Bounds on the magnetization of the Hubbard model on the cross-linked ladder at n = 1

Spin-½ electrons move on an infinite one-dimensional lattice with sites A and B in each cell. Each cell's bonds, with the far end's cell offset in brackets, are of three types:
  α (legs): A–A(1), B–B(1), with t = 1
  β (rungs): A–B, with t = 1.5
  γ (diagonals): A–B(1), B–A(1), with t = −0.5
Each site has five bonds.

  H = −Σ_bonds t T_ij + Σ_sites U d_i,

with T_ij = Σ_σ (c†_iσ c_jσ + h.c.), n_i = n_i↑ + n_i↓ and d_i = n_i↑ n_i↓. Here U = 2. There is n = 1 electron per site. Let m be twice the total Sᶻ per site, and e(m) the lowest energy per site at that m. How large can m be in a ground state, with and without a field term −b m?

Bounds are rounded outwards (lower ones down, upper ones up), the lines' intercepts down and trial values Φ up. Percentages come from the printed numbers, and the percentage of saturation is rounded up.

Lower bounds come from Anderson's argument. In a symmetry-averaged state equivalent terms have equal means, so one cell of H − μ Σ n_i − 2bSᶻ has the same mean as any cluster operator h with the same total coefficient for each type of term. That mean is at least the lowest level of h over all particle numbers. All sites are equivalent. The coefficients are optimized on the sites A0 B0 A1 B1, and then on A0 B0 A1 B1 A2 B2 A3 B3, there with T_ij and S_i·S_j allowed on further pairs (S_i the spin at i), in 11 s a point. Sites are named by position, so B1 is site B of cell 1. Upper bounds are from matrix-product states of bond dimension up to 56. The gap between the two is given relative to the energy 1.209 that the lowest trial state gains over uncorrelated sites, filled at random so as to minimize just the on-site terms. These have energy 0.

At m = 1/4, with sites numbered from 1 as listed, the coefficients on four sites, at μ = 0 and b = 0.363, round to
  h = −2(T_13 + T_24)/2 − 1.5(T_12 + T_34)/2 + (T_14 + T_23)/2 + 4(d_1 + d_2 + d_3 + d_4)/4 − 1.452(Sᶻ_1 + Sᶻ_2 + Sᶻ_3 + Sᶻ_4)/4.
With 0, 1, 2, … electrons the lowest levels are about 0.00, −1.43, −2.36, −3.00, −3.164, −2.98, −2.28, 0.57, 4.00. The proved minimum gives e ≥ [−3.1639 + 0.363 × 0.5]/2 ≥ −1.492.

At m = 3/4, the coefficients on four sites, at μ = 1.7 and b = 2.8, round to
  h = −2(T_13 + T_24)/2 − 1.5(T_12 + T_34)/2 + (T_14 + T_23)/2 + 4(d_1 + d_2 + d_3 + d_4)/4 − 3.4(n_1 + n_2 + n_3 + n_4)/4 − 11.2(Sᶻ_1 + Sᶻ_2 + Sᶻ_3 + Sᶻ_4)/4.
The levels are about 0.00, −3.50, −6.50, −9.000, −9.001, −8.70, −7.90, −6.60, −2.80. The proved minimum gives e ≥ [−9.0006 + 1.7 × 2 + 2.8 × 1.5]/2 ≥ −0.701.

The table's other lower bounds, including all those on 8 sites, come from separate certificates that are not shown. Unless stated otherwise, what follows uses the better lower bound in each row. Full polarization is m = 1. Each certificate holds at every m, as a line of slope b below e(m).
m | lower bound, 4 sites | lower bound, 8 sites | upper bound | gap | the better bound's line
0 | −1.582 | −1.308 | −1.209 | 8.2% | −1.308 − 0.001m
1/4 | −1.492 | −1.252 | −1.179 | 6.0% | −1.34 + 0.35m
1/3 | −1.461 | −1.215 | −1.156 | 4.9% | −1.385 + 0.51m
1/2 | −1.401 | −1.110 | −1.038 | 6.0% | −1.566 + 0.912m
2/3 | −0.934 | −0.829 | −0.789 | 3.3% | −2.071 + 1.862m
3/4 | −0.701 | −0.667 | −0.617 | 4.1% | −2.523 + 2.474m
The fully polarized state is a single product state, with e(1) = 0 exactly.

Without a field, no line may lie above a trial energy at the ground state's m. Here the state with m = 0 reaches −1.209, so m ≤ (−1.209 + 1.385)/0.51 ≤ 0.35. That is 35% of saturation at most. By convexity and spin reversal e(0) is the minimum, so full polarization costs at least 0.000 + 1.209 = 1.209 and at most 0.000 + 1.308 = 1.308 per site. To beat the state with m = 3/4, saturation needs b ≥ (0.000 + 0.617)/0.25 ≥ 2.468.

In a field, m minimizes e − bm. A line a + sm and a trial value Φ of e − bm then require a + (s − b)m ≤ Φ.
  At b = 0.5 the state with m = 1/3 reaches −1.322, so m ≥ (−1.322 + 1.308)/(−0.001 − 0.5) ≥ 0.02 and m ≤ (−1.322 + 2.071)/(1.862 − 0.5) ≤ 0.55.
  At b = 1 the state with m = 1/2 reaches −1.538, so m ≥ (−1.538 + 1.385)/(0.51 − 1) ≥ 0.31 and m ≤ (−1.538 + 2.071)/(1.862 − 1) ≤ 0.62.
  At b = 1.5 the state with m = 2/3 reaches −1.789, so m ≥ (−1.789 + 1.385)/(0.51 − 1.5) ≥ 0.40 and m ≤ (−1.789 + 2.523)/(2.474 − 1.5) ≤ 0.76.
  At b = 2 the state with m = 2/3 reaches −2.122, so m ≥ (−2.122 + 1.566)/(0.912 − 2) ≥ 0.51 and m ≤ (−2.122 + 2.523)/(2.474 − 2) ≤ 0.85.

Convexity also brackets the field that holds a given m between chords (lower limits under 0.01 are left out):
  m = 1/4: b ≤ (−1.038 + 1.252)/0.25 ≤ 0.86
  m = 1/3: b ≤ (−1.038 + 1.215)/(1/6) ≤ 1.07
  m = 1/2: b ≥ (−1.110 + 1.179)/0.25 ≥ 0.27 and b ≤ (−0.789 + 1.110)/(1/6) ≤ 1.93
  m = 2/3: b ≥ (−0.829 + 1.038)/(1/6) ≥ 1.25 and b ≤ (0.000 + 0.829)/(1/3) ≤ 2.49
  m = 3/4: b ≥ (−0.667 + 1.038)/0.25 ≥ 1.48 and b ≤ (0.000 + 0.667)/0.25 ≤ 2.67